Is Seidl's plan optimal for four electrons with a softened Coulomb repulsion?

On a continuous line, the unit cells from x = 0 to 8 have constant densities ρ = A 0.85, B 0.95, C 0.8, D 0.5, E 0.3, F 0.25, G 0.2, H 0.15. Pairs at distance d repel with w = 1/√(d² + 4). V is the least mean repulsion of any plan, a joint distribution of the 4 positions with density ρ.

Bounds on V are rounded outwards (lower ones down, upper ones up), and percentages come from the printed numbers. Numbers after “at least” are rounded down, and those after “within” up, as is the constant κ.

With ∫xρ = 10.75 and ∫x²ρ ≈ 44.33, the mean d² of a pair is at most (2/3)(44.33 − 115.56/4) ≈ 10.3, which would need a fixed centre of mass. As w is falling and convex in d², V ≥ 1.586.

The running totals of ρ are 0.85, 1.8, 2.6, 3.1, 3.4, 3.65, 3.85, 4. Seidl's plan puts particles where they reach t, t + 1, t + 2 and t + 3, for t uniform in (0, 1), moving linearly through
t | positions | repulsion, at the unrounded positions
0 | 0, 1.16, 2.25, 3.8 | 2.134
0.1 | 0.12, 1.26, 2.38, 4 | 2.115
0.4 | 0.47, 1.58, 2.75, 5 | 1.985
0.6 | 0.71, 1.79, 3, 5.8 | 1.892
0.65 | 0.76, 1.84, 3.1, 6 | 1.868
0.8 | 0.94, 2, 3.4, 6.75 | 1.780
0.85 | 1, 2.06, 3.5, 7 | 1.754
1 | 1.16, 2.25, 3.8, 8 | 1.655
Integrating over t gives V ≤ 1.925429. The plan would be optimal if w were convex in d, but w is concave below d ≈ 1.41. The tangent at d = 2.55 stays under w down to 0, and using it on that stretch makes w convex and gives V ≥ 1.883242. The two differ because neighbours come within 1.06.

A plan on cell centres becomes a continuous one, with the same distances, when all particles slide together across their cells. This one gives V ≤ 1.945:
probability | cells | d | repulsion, rounded
0.3 | ABCE | 1, 2, 4, 1, 3, 2 | 0.4472 + 0.3536 + 0.2236 + 0.4472 + 0.2774 + 0.3536 = 2.1026
0.1 | ABCF | 1, 2, 5, 1, 4, 3 | 0.4472 + 0.3536 + 0.1857 + 0.4472 + 0.2236 + 0.2774 = 1.9347
0.1 | ABDD | 1, 3, 3, 2, 2, 0 | 0.4472 + 0.2774 + 0.2774 + 0.3536 + 0.3536 + 0.5000 = 2.2092
0.15 | ABDG | 1, 3, 6, 2, 5, 3 | 0.4472 + 0.2774 + 0.1581 + 0.3536 + 0.1857 + 0.2774 = 1.6994
0.15 | ACCF | 2, 2, 5, 0, 3, 3 | 0.3536 + 0.3536 + 0.1857 + 0.5000 + 0.2774 + 0.2774 = 1.9477
0.05 | ACCG | 2, 2, 6, 0, 4, 4 | 0.3536 + 0.3536 + 0.1581 + 0.5000 + 0.2236 + 0.2236 = 1.8125
0.15 | BBDH | 0, 2, 6, 2, 6, 4 | 0.5000 + 0.3536 + 0.1581 + 0.3536 + 0.1581 + 0.2236 = 1.7470

For a lower bound, take any plan and round each coordinate up or down at random, independently and without bias, to a mesh of spacing h. That adds a variance of h²/6 on average, so if w″ ≤ κ the repulsion rises by at most κh²/6 for each pair, or κh² in all. Here w″ peaks at d² = 6, and κ = 0.0253 suffices. Whatever the plan, each cell's weight goes equally to its ends, giving node occupations m. So for any potential u on the nodes, the rounded plan costs at least the mesh bound, Σmu + min(repulsion − Σu), minimized over all their configurations. For h = 1, with an optimal u rounded:
x = 0, 1, 2, 3, 4, 5, 6, 7, 8: m = 0.425, 0.9, 0.875, 0.65, 0.4, 0.275, 0.225, 0.175, 0.075; u = 0.463, 0.654, 0.731, 0.689, 0.573, 0.372, 0.214, 0.102, 0
Rounded down, Σmu is 2.2703 and the minimum is −0.3612, with particles at 1, 1, 3 and 5.

Finer meshes, with upper bounds from sliding plans across cells of side h (the best of which stands for V in gap/V), give
h | nodes | mesh bound | κh², rounded up | V ≥ | V ≤ | gap/V | time
1 | 9 | 1.909 | 0.026 | 1.883 | 1.945 | 3.2% | 0.01 s
1/2 | 17 | 1.9183 | 0.0064 | 1.9119 | 1.9296 | 0.92% | 0.02 s
1/4 | 33 | 1.9219 | 0.0016 | 1.9203 | 1.9244 | 0.21% | 0.09 s
1/8 | 65 | 1.92264 | 0.00040 | 1.92224 | 1.92329 | 0.055% | 0.8 s
1/16 | 129 | 1.922850 | 0.000099 | 1.922751 | 1.923000 | 0.013% | 9 s

In the finest mesh plan, particles can coincide, and the centre of mass has variance 0.25, against 0.32 in Seidl's. A particle's mean distance to its nearest neighbour, by its cell, is (uncertified)
cell | A | B | C | D | E | F | G | H
Seidl's plan | 1.11 | 1.10 | 1.13 | 1.43 | 1.94 | 2.59 | 3.20 | 3.85
mesh plan | 1.27 | 0.79 | 0.86 | 1.59 | 1.97 | 2.64 | 3.21 | 3.85

The best of these bounds are 1.922751 ≤ V ≤ 1.923000, so Seidl's plan is too high by at least 0.12%. Changing the range in w = 1/√(d² + s), and taking the better of the mesh h = 1/8 and the bounds from Seidl's plan:
s | V ≥ | V ≤ | Seidl's plan | which is
0.25 | 2.8787 | 2.8788 | 2.8788 | optimal, as the tangent at d = 0.64 leaves w unchanged at all its distances
1 | 2.5345 | 2.5374 | 2.5374 | within 0.12%, but not proved optimal
9 | 1.51237 | 1.51280 | 1.51854 | too high by at least 0.37%
36 | 0.89957 | 0.89968 | 0.90349 | too high by at least 0.42%